Ground state of 8 particles with the inverse-cube repulsion 1/r³ on a cone

8 identical classical particles lie on the cone z = 0.5ρ, ρ ≤ 1 (ρ is the distance from the z axis). Each of the 28 pairs adds v = 1/r³, with r the straight-line distance. Enclose the lowest energy E₀ over all configurations.

Bounds, including the cost of any other n, are rounded outwards (lower ones down, upper ones up). Gaps come from the printed bounds.

The tangent in r² at r = 1.51 gives v ≥ 0.72612 − 0.19108r² (rounded outwards). All points lie in a ball of squared radius 1, so Σ_pairs r² ≤ 64, and E₀ ≥ 8.1. A regular 8-gon at ρ = 1 has the distances 0.765, 1.414, 1.848, 2. Unrounded, they give v = 2.23, 0.354, 0.159, 0.125, so E₀ ≤ 22.45.

The best of 600 numerical descents (point group C7v), with its particles grouped by place on the meridian, and with distances and energies from the unrounded positions:
particles | ρ | z | azimuths φ (°) | nearest r | Σv within
1 | 0 | 0 | – | 1.118 | 0
7 | 1 | 0.5 | 0 51 103 154 206 257 309 | 0.868 | 13.4876
Pairs between rows add 5.0088. The total, verified and rounded up, gives E₀ ≤ 18.4964.

Let K(x, x′) = Σ_m K_m(s, s′) cos m(φ − φ′), s being the place on the meridian. If each K_m is a positive semidefinite form in a few functions of s, then Σ_ij K, with i = j included, is a sum of squares. Subtracting it and sharing the one-body terms among the pairs gives E₀ ≥ 28 min [v − 2K(x, x′) + W(x) + W(x′)] with W = −K(x, x)/7. With functions adapted to the trial configuration above, a semidefinite program picks K at sampled positions, and the minimum is then bounded rigorously on small cells that cover all positions. Its dual, the relaxed optimum, is a pair distribution that no configuration need have. The table gives its (uncertified) particle count and mean z in zones cut midway between the rows above, omitting zones with under 0.01 and merging neighbours whose means nearly coincide. Gaps are relative to 8a|v′(a)| = 36.7, with a = 0.868 the median nearest distance.
functions for m = 0, 1, … | relaxed optimum | lower bound | gap | seconds
3 1 1 | 8 at 0.5 | 12.92 | 15% | 8.6
3 2 1 1 | 1 at ≈0, 7 at 0.5 | 16.49 | 5.5% | 8.4
5 3 2 2 1 1 | 1 at ≈0, 7 at 0.5 | 18.4935 | 0.0079% | 7.7

A harmonic costs nothing on a thin ring where its own sum vanishes. On the trial's largest row, the unrounded angles give Σ_ij cos m(φ − φ′) = 0 for m = 1 to 5. Most of the best kernel's gap of 0.0029 is lost in passing from sampled positions to whole cells.

The number n of particles with z < 0.25 is 1 in the trial and 1 in the best kernel's relaxed optimum. Once n is fixed, pairs with two, one or no particles there can have separate minima. For n = 1 a new kernel gives 7 × 0.6549317 + 21 × 0.6623635 ≥ 18.4941. One more kernel is made for n = 0 and one for n = 2 to 8 together (18 s in all), and each n takes the best bound from any kernel, the earlier ones included:
n | E, at least
0 | 21.7329
1 | 18.4941
2 | 21.8460
3 | 25.3485
4 to 8 | 28.7099
Every ground state thus has n = 1, and any other n costs at least 3.2 more. In all, 18.4941 ≤ E₀ ≤ 18.4964, a gap of 0.0063% against the tangent's 28%.